Weighted clusters for the SU(3) Heisenberg model on the doubly decorated honeycomb lattice, J = (1, 1)

SU(3) spins, each with three colours, sit on the infinite honeycomb lattice with two extra sites in a row on every bond. Its 2D cell has eight sites (A1, A2, B1 to B6), and B6(−1,0) is B6 shifted by (−1,0) cells. Each cell's nine bonds form two symmetry classes:
class 1, J₁ = 1: A1–B1, A1–B2, A1–B3, A2–B4, A2–B5, A2–B6 (making three-arm stars)
class 2, J₂ = 1: B1–B4, B2–B6(−1,0), B3–B5(0,−1) (making dimers)
H = Σ J Pᵢⱼ counts each bond once. Pᵢⱼ swaps two sites' colours. Bound the ground-state energy per site, e.

Bounds are rounded outwards (lower ones down, upper ones up). Gaps and percentages come from the printed numbers.

Let p₁, p₂ be the means of ⟨P⟩ over each class. Then e = 0.75 p₁ + 0.375 p₂. The contents of Young diagrams with at most three rows show p₂ ≥ −1 on a bond and 3p₁ ≥ −2 on a three-arm star (A1, B1, B2, B3). Multiplying by 0.375 and 0.25 and summing gives e ≥ −0.8750.

Any state bounds e from above. These repeat a unit along the given cell vectors, perhaps with commuting or disjoint gates on top, so that interval arithmetic can evaluate them on the infinite lattice.
optimized unit | repeated by | e ≤
eight unentangled spins | (1,0) (0,1) | 10⁻⁶
one 8-site cluster | (1,0) (0,1) | −0.6005
one 8-site cluster joined by two 3-site gates | (1,0) (0,1) | −0.6667

For Anderson's cluster bound, spread one cell's total couplings, 6 for p₁ and 3 for p₂, over the matching terms in a cluster, to make an operator W. Averaged over its symmetry copies, ⟨W⟩ = 8e in the ground state, so e ≥ λ/8 for its lowest eigenvalue λ. The weights can be tuned, and other terms added with weights that cancel over equivalent places, since neither changes that average. These are five of 17 clusters tried with tuned weights, each the best trade-off of bound and simplicity in its size range, except IV, picked as a weaker contrast:
I, A1 with its three neighbours and one further site: A1, B1, B4, B2, B3
II, A1 with its three neighbours and three further sites: A1, B1, B2, B3, B4, B5(0,−1), B6(−1,0)
III, A1 with its three neighbours and four further sites: A1, B1, B4, A2, B2, B3, B5(0,−1), B6(−1,0)
IV, a class-2 bond with its two neighbours and four further sites: B1, B4, A1, A2, B2, B3, B5, B6
V, A1 with its three neighbours and six further sites: A1, B1, B2, B3, B4, B5(0,−1), B6(−1,0), A2, A2(−1,0), A2(0,−1)

The table has certified lower bounds on e, with the number of free weights in brackets. The gap is from a row's best bound to the best trial state's energy, relative to 1.0417, that state's depth below the infinite-temperature energy 0.375.
cluster | sites | bonds by class | equal weights | tuned weights | added pair terms | added three-site terms | gap | seconds
I | 5 | 3+1 | −0.8452 | −0.7851 (1) | −0.7698 (2) | −0.7695 (3) | 9.9% | 0.2
II | 7 | 3+3 | −0.7374 | none free | none free | none free | 6.8% | 0.1
III | 8 | 4+3 | −0.8050 | −0.7371 (3) | −0.7234 (9) | −0.7207 (22) | 5.2% | 1
IV | 8 | 6+1 | −0.8361 | −0.7556 (1) | −0.7430 (2) | −0.7412 (3) | 7.2% | 0.4
V | 10 | 6+3 | −0.8324 | −0.7331 (1) | −0.7178 (2) | not run | 4.9% | 1
On V, tuned weights close 60% of the gap from −0.8324 and added pair terms 9.2%. The 7 sites of II beat the 8 of IV by 0.0038.

Number the sites of II from 1 to 7. Equal weights put 2 for p₁ on 1–2, 1–3, 1–4; 1 for p₂ on 2–5, 3–7, 4–6. For the Young diagrams [3,3,1], [3,2,2], [4,2,1], [4,3], [5,1,1], W's lowest levels are −5.8990, −5.5041, −4.8085, −3.3166, −2.7308, and no other sector goes below the least of them. Interval Cholesky factorization proves W ≥ −5.8990, so e ≥ −0.7374.

The best lower bound is the table's entry for V with added pair terms, whose certificate isn't printed. So −0.7178 ≤ e ≤ −0.6667, which is 0.6667 to 0.7178 below the unentangled state's 0. Diagonalizing 8 sites with periods (1,0) (0,1) gives an uncertified −0.7199, which the lower bound rules out for the infinite lattice.
uncertified mean | optimum of cluster V | best trial state | difference × coefficient in e
p₁ | −0.5341 | −0.4549 | 0.0594
p₂ | −0.8458 | −0.8681 | −0.0084
The last column adds up to 0.0510, which differs from cluster V's gap of 0.0511 owing to rounding.

Retuning cluster III, without added terms, at other values of J₂ gives these bounds, beside its uncertified means:
J₂ | e ≥ | p₁ | p₂
0.25 | −0.5375 | −0.65 | −0.51
0.5 | −0.5930 | −0.62 | −0.67
0.75 | −0.6612 | −0.59 | −0.78
1.25 | −0.8178 | −0.54 | −0.88
1.5 | −0.9015 | −0.52 | −0.91
2 | −1.0744 | −0.50 | −0.94
Used as a trial state at another J₂, the original ground state has energy e + (0.375 p₂)(J₂ − 1), which can't be below that row's bound. Since e ≤ −0.6667, J₂ = 0.25 gives p₂ ≤ (−0.5375 + 0.6667)/(−0.28125) ≤ −0.459.